Handy–Bessis bounds for the asymmetric double well 0.25x⁸ + x⁵ − 2x⁴ − 6x²

A particle on the whole line has H = p² + V, with V = 0.25x⁸ + x⁵ − 2x⁴ − 6x² and ħ = 2m = 1. V has a local minimum of −31.8 at x ≈ −1.79; a local minimum of −10.4 at x ≈ 1.38; a local maximum of 0 at x = 0. Bound the lowest level, E₀.

Bounds, including derived ones, are rounded outwards (lower ones down, upper ones up). Widths come from the printed numbers.

The lowest state has no node, so μₜ = ∫xᵗψ dx are the moments of a positive measure. For a test function h, (H − E)h = R with
  R = −h″ + (0.25x⁸ + x⁵ − 2x⁴ − 6x² − E)h.
At E = E₀, ∫Rψ dx = 0. Taking h = xᵗ gives
  0.25μₜ₊₈ + μₜ₊₅ − 2μₜ₊₄ − 6μₜ₊₂ − Eμₜ − t(t − 1)μₜ₋₂ = 0
With μ₀ = 1, in terms of E, μ₁, μ₂, μ₃, μ₄, μ₅, μ₆ and μ₇,
  μ₈ = 4E + 24μ₂ + 8μ₄ − 4μ₅
  μ₉ = 4Eμ₁ + 24μ₃ + 8μ₅ − 4μ₆
  μ₁₀ = 8 + 4Eμ₂ + 24μ₄ + 8μ₆ − 4μ₇
  μ₁₁ = −16E + 24μ₁ − 96μ₂ + 4Eμ₃ − 32μ₄ + 40μ₅ + 8μ₇

Their Hankel matrix must be positive. For instance,
  μ₆μ₈ − μ₇² = 4Eμ₆ + 24μ₂μ₆ + 8μ₄μ₆ − 4μ₅μ₆ − μ₇² ≥ 0
Where that fails, some h has R > 0, which the integral above forbids at E₀. At E = −25,
  h = x⁶ + 6x⁵ + 13x⁴ + 15x³ + 17x² + 17.85x + 8.5
  h″ = 30x⁴ + 120x³ + 156x² + 90x + 34
  R = 0.25x¹⁴ + 1.5x¹³ + 3.25x¹² + 4.75x¹¹ + 8.25x¹⁰ + 5.4625x⁹ − 14.875x⁸ − 49x⁷ − 69.15x⁶ + 32.8x⁵ + 176x⁴ + 147.9x³ + 218x² + 356.25x + 178.5
R is positive, with minimum 0.16 at x ≈ −1.79. As h > 0 too, the local energy E + R/h exceeds E, and E₀ > −25 (Barta).
At E = −10,
  h = x⁸ + 5x⁷ − 2x⁶ − 40x⁵ − 30x⁴ + 100x³ + 180x² + 130x + 45
  h″ = 56x⁶ + 210x⁵ − 60x⁴ − 800x³ − 360x² + 600x + 360
  R = 0.25x¹⁶ + 1.25x¹⁵ − 0.5x¹⁴ − 9x¹³ − 4.5x¹² + 13x¹¹ + 3x¹⁰ + 52.5x⁹ + 193.25x⁸ + 270x⁷ − 126x⁶ − 1425x⁵ − 1410x⁴ + 1020x³ + 1890x² + 700x + 90
R is positive, with minimum 1.6 at x ≈ −1.14. Here h changes sign at x ≈ −2.24 and −0.965. Kept only where h < 0, so that hR < 0, the test function is a trial state of energy below E, so E₀ < −10.
The table has the best bounds found as more moments are used, each with an exactly checked h. Diagonalization guides the search for E. The interval's width is relative to the first excitation energy, E₁ − E₀ ≈ 15.9.

moments up to | matrix size | E₀ | width | seconds
x⁸ | 5 | ≥ −31.9 | — | 0.02
x¹⁰ | 6 | ≥ −31.9 | — | 0.03
x¹² | 7 | ≥ −26.3 | — | 0.03
x¹⁴ | 8 | [−24.2, 0.7] | 1.6 | 0.05
x¹⁶ | 9 | [−24.1, −14.5] | 0.60 | 0.06
x²⁰ | 11 | [−21.9, −19.5] | 0.15 | 0.09
x²⁴ | 13 | [−21.63, −21.04] | 0.037 | 0.1
x²⁸ | 15 | [−21.280, −21.12] | 0.010 | 0.2
x³² | 17 | [−21.260, −21.221] | 0.0025 | 0.3
x⁴⁰ | 21 | [−21.2351, −21.2330] | 1.3×10⁻⁴ | 0.5

Any positive factor may multiply both the measure and the test function, which changes the recursion. With moments up to x²⁴, and factors scaled to the diagonalized state's size:

factor | E₀ | width
exp(−0.04x²) | [−21.62, −21.04] | 0.036
exp(−0.1x²) | [−21.60, −21.02] | 0.036
exp(−0.2x²) | [−21.55, −20.98] | 0.036
exp(−0.006x⁴) | [−21.59, −21.06] | 0.033
exp(−0.015x⁴) | [−21.53, −21.07] | 0.029
exp(−0.04x⁴) | [−21.38, −21.06] | 0.020

With the factor exp(−0.04x⁴),
  R = −h″ + 0.32x³h′ + (0.25x⁸ − 0.0256x⁶ + x⁵ − 2x⁴ − 5.52x² − E)h
  0.25μₜ₊₈ − 0.0256μₜ₊₆ + μₜ₊₅ − 2μₜ₊₄ + 0.08(4t − 69)μₜ₊₂ − Eμₜ − t(t − 1)μₜ₋₂ = 0
At E = −23.4,
  h = x⁸ − 10x⁶ + 33x⁵ + 190x⁴ + 250x³ + 109x² + 17x + 19.2
  h′ = 8x⁷ − 60x⁵ + 165x⁴ + 760x³ + 750x² + 218x + 17
  h″ = 56x⁶ − 300x⁴ + 660x³ + 2280x² + 1500x + 218
  R = 0.25x¹⁶ − 2.5256x¹⁴ + 9.25x¹³ + 45.756x¹² + 51.6552x¹¹ + 72.426x¹⁰ + 121.85x⁹ − 68.5904x⁸ − 520.7952x⁷ − 1297.09152x⁶ − 382.6x⁵ + 4175.68x⁴ + 5101.6x³ + 164.616x² − 1102.2x + 231.28
R is positive, with minimum 0.52 at x ≈ −1.80. Also h > 0, so E₀ > −23.4.

moments up to | E₀ with this factor | width | seconds
x⁸ | ≥ −31.2 | — | 0.03
x¹⁰ | [−29.6, 0.6] | 1.9 | 0.05
x¹² | [−26.9, −0.3] | 1.7 | 0.07
x¹⁴ | [−23.3, −5.0] | 1.2 | 0.08
x¹⁶ | [−22.8, −17.3] | 0.35 | 0.08
x²⁰ | [−21.9, −20.6] | 0.082 | 0.1
x²⁴ | [−21.38, −21.06] | 0.020 | 0.2
x²⁸ | [−21.268, −21.197] | 0.0045 | 0.2
x³² | [−21.243, −21.227] | 0.0010 | 0.3
x⁴⁰ | [−21.23441, −21.23383] | 3.6×10⁻⁵ | 0.5

Let E* be the lowest level for V = 0.25x⁸ + x⁵ − x⁴ − 6x². With test functions exp(−0.04x⁴) h,
  R = −h″ + 0.32x³h′ + (0.25x⁸ − 0.0256x⁶ + x⁵ − x⁴ − 5.52x² − E)h
  0.25μₜ₊₈ − 0.0256μₜ₊₆ + μₜ₊₅ − μₜ₊₄ + 0.08(4t − 69)μₜ₊₂ − Eμₜ − t(t − 1)μₜ₋₂ = 0
  μ₈ = (2500E + 13800μ₂ + 2500μ₄ − 2500μ₅ + 64μ₆)/625
  μ₉ = (2500Eμ₁ + 13000μ₃ + 2500μ₅ − 2500μ₆ + 64μ₇)/625
At E = −16,
  h = x⁶ + 7x⁵ + 19x⁴ + 27x³ + 24x² + 13.7x + 4.16
  h′ = 6x⁵ + 35x⁴ + 76x³ + 81x² + 48x + 13.7
  h″ = 30x⁴ + 140x³ + 228x² + 162x + 48
  R = 0.25x¹⁴ + 1.75x¹³ + 4.7244x¹² + 7.5708x¹¹ + 11.5136x¹⁰ + 14.7338x⁹ + 4.8256x⁸ − 30.79072x⁷ − 74.966496x⁶ − 20.66x⁵ + 152.72x⁴ + 220.76x³ + 133.0368x² + 57.2x + 18.56
R is positive, with minimum 0.054 at x ≈ −1.68. Also h > 0, so E* > −16.
Moments up to x⁴⁰ put E* in [−13.59560, −13.59524], and E* − E₀ in [7.63823, 7.63917].